A ground-state bootstrap for the XZ chain with off-diagonal exchange in a field

Each site n ∈ ℤ has a spin ½, with Pauli matrices Xₙ, Yₙ, Zₙ, and

H = Σₙ [−XₙXₙ₊₁ + 0.5 (XₙZₙ₊₁ + ZₙXₙ₊₁) − 2 ZₙZₙ₊₁ − Zₙ].

Without a trial state, bound ⟨XₙZₙ₊₁⟩ and the energy per site, e, in every translation-invariant ground state.

Bounds are rounded outwards (lower ones down, upper ones up). Widths and percentages come from the printed bounds.

A ground state is stationary and no local operator A can lower its energy, so ⟨[H, A]⟩ = 0 and ⟨A†[H, A]⟩ ≥ 0. Here

[H, Xₙ] = 2i(−Yₙ + 0.5Xₙ₋₁Yₙ − 2Zₙ₋₁Yₙ + 0.5YₙXₙ₊₁ − 2YₙZₙ₊₁),
[H, Yₙ] = 2i(Xₙ − 0.5Xₙ₋₁Xₙ − Xₙ₋₁Zₙ + 2Zₙ₋₁Xₙ + 0.5Zₙ₋₁Zₙ − 0.5XₙXₙ₊₁ + 2XₙZₙ₊₁ − ZₙXₙ₊₁ + 0.5ZₙZₙ₊₁),
[H, Zₙ] = 2i(Xₙ₋₁Yₙ − 0.5Zₙ₋₁Yₙ + YₙXₙ₊₁ − 0.5YₙZₙ₊₁).

A semidefinite program over locally translation-invariant density matrices on three spins gives only ⟨XₙZₙ₊₁⟩ ≥ −0.708. Each line adds one equation, or the real part of one inequality, rescaled and with its strings translated to the origin. It was picked for its gain and brevity, from up to 12 violated ones tried at that step. Its value at the previous optimum and the program's new bound follow.
- A = Z₁ − X₂ − iZ₁Y₂: ⟨2X₁ + 8X₁X₂ + 3X₁Z₂ + 2Y₁Y₂ − 3Z₁X₂ + 18Z₁Z₂ + 2Z₁X₃ − 8Z₁Z₃⟩ ≥ 8 (was −2.12), and now ⟨XₙZₙ₊₁⟩ ≥ −0.604.
- A = X₁Y₂: ⟨X₁ + 2Z₁ − 2X₁X₂ + 2Y₁Y₂ + X₁X₂X₃ − 4X₁X₂Z₃ − X₁Y₂Y₃ + 2X₁Z₂X₃ − X₁Z₂Z₃ + 4Z₁Y₂Y₃⟩ = 0 (was −1.52), and now ⟨XₙZₙ₊₁⟩ ≥ −0.587.
- A = Z₁Y₂: ⟨4X₁ + Z₁ + 2Z₁X₂ + 2X₁Y₂Y₃ − Z₁X₂X₃ + 4Z₁X₂Z₃ − Z₁Y₂Y₃ − 2Z₁Z₂X₃ + Z₁Z₂Z₃⟩ = 0 (was 1.18), and now ⟨XₙZₙ₊₁⟩ ≥ −0.583.
- A = Y₁Z₂: ⟨4X₁ + Z₁ + 2X₁Z₂ − X₁X₂Z₃ − 2X₁Z₂Z₃ + 2Y₁Y₂X₃ − Y₁Y₂Z₃ + 4Z₁X₂Z₃ + Z₁Z₂Z₃⟩ = 0 (was −1.37), and now ⟨XₙZₙ₊₁⟩ ≥ −0.538.

Starting afresh from ⟨XₙZₙ₊₁⟩ ≤ 0.708:
- A = Y₁ − 2iX₁Z₂ − iZ₁Z₂: ⟨2X₁ − Z₁ − 12X₁X₂ + 12X₁Z₂ − 3Y₁Y₂ + 4Z₁X₂ − 22Z₁Z₂ − 4X₁Z₃ + 9Z₁Z₃⟩ ≤ −9 (was 8.49), and now ⟨XₙZₙ₊₁⟩ ≤ 0.631.
- A = 2X₁X₂ + iX₁Y₂ + X₁Z₂: ⟨12X₁ + 4Z₁ + 12X₁X₂ − 25X₁Z₂ − Z₁X₂ + 40Z₁Z₂ − 2X₁Z₂X₃ + 4X₁Z₂Z₃ + 8Z₁Z₂X₃ − 16Z₁Z₂Z₃⟩ ≥ 8 (was 0.60), and now ⟨XₙZₙ₊₁⟩ ≤ 0.602.
- A = X₂ − X₁X₂ − iY₁X₂: ⟨3X₁ + 2Z₁ + X₁X₂ − 7X₁Z₂ − 2Z₁X₂ + 10Z₁Z₂ + X₁Z₂X₃ − 4X₁Z₂Z₃ + Z₁Z₂X₃ − 4Z₁Z₂Z₃⟩ ≥ 2 (was 1.14), and now ⟨XₙZₙ₊₁⟩ ≤ 0.592.
- A = Y₁Z₂: ⟨4X₁ + Z₁ + 2X₁Z₂ − X₁X₂Z₃ − 2X₁Z₂Z₃ + 2Y₁Y₂X₃ − Y₁Y₂Z₃ + 4Z₁X₂Z₃ + Z₁Z₂Z₃⟩ = 0 (was 0.98), and now ⟨XₙZₙ₊₁⟩ ≤ 0.582.

Starting afresh from e ≤ 2.368:
- A = Y₂ − iZ₁X₂: ⟨4X₁X₂ − X₁Z₂ + 2Y₁Y₂ − 2Z₁X₂ + 8Z₁Z₂ + Z₁X₃ − 4Z₁Z₃⟩ ≥ 4 (was −12.94), and now e ≤ 0.182.
- A = Z₂ − iX₁Y₂ − iY₁X₂: ⟨16Z₁ + 12X₁X₂ − 7X₁Z₂ − 4Y₁Y₂ − 5Z₁X₂ + 12Z₁Z₂ − 4X₁X₃ − 2Z₁X₃ + 16Z₁Z₃⟩ ≥ 4 (was −18.15), and now e ≤ −0.622.
- A = 2X₁ + X₂ + 2iY₁Z₂: ⟨2Z₁ − 17X₁Z₂ − 16Y₁Y₂ − 13Z₁X₂ + 72Z₁Z₂ + 8X₁Z₃ − 32Z₁Z₃⟩ ≥ 32 (was 12.66), and now e ≤ −0.637.

The state may be averaged over complex conjugation and over the Pauli strings that commute with H, which settles many equations. With the remaining ones that fit the window (for single strings A within it), and the inequalities of all A on k adjacent spins, the bounds are as follows. Widths are those of e, relative to the estimate |e| ≈ 3.20266 from the trial state below.

spins | k | equations | ⟨XₙZₙ₊₁⟩ | e | width / |e| | time
3 | 2 | 5 | −0.352 to −0.040 | −3.211 to −1.269 | 61% | 0.06 s
4 | 3 | 22 | −0.2274 to −0.2239 | −3.2043 to −3.1952 | 0.28% | 0.6 s
5 | 3 | 92 | −0.22668 to −0.22614 | −3.2029 to −3.2006 | 0.072% | 2 s
6 | 3 | 376 | −0.22658 to −0.22641 | −3.2027 to −3.2014 | 0.041% | 34 s

A matrix-product state of bond dimension 8 has ⟨XₙZₙ₊₁⟩ = −0.2265 and proves e ≤ −3.20266. On five spins:

conditions | ⟨XₙZₙ₊₁⟩
equations only | −0.494 to 0.459
equations, k = 1 | −0.466 to 0.333
equations, k = 2 | −0.276 to −0.193
equations, k = 3 | −0.22668 to −0.22614
e ≤ −3.20266 only | −0.235 to −0.217
equations, k = 3, e ≤ −3.20266 | −0.22654 to −0.22614

The interval from commutators, of width 0.00054, is 33 times narrower than the one from the trial energy, of width 0.018. Without a trial state, the best bounds are −0.22658 ≤ ⟨XₙZₙ₊₁⟩ ≤ −0.22641 and −3.2027 ≤ e ≤ −3.2014. They come from the first table's row for six spins. The programs' certificates are not printed.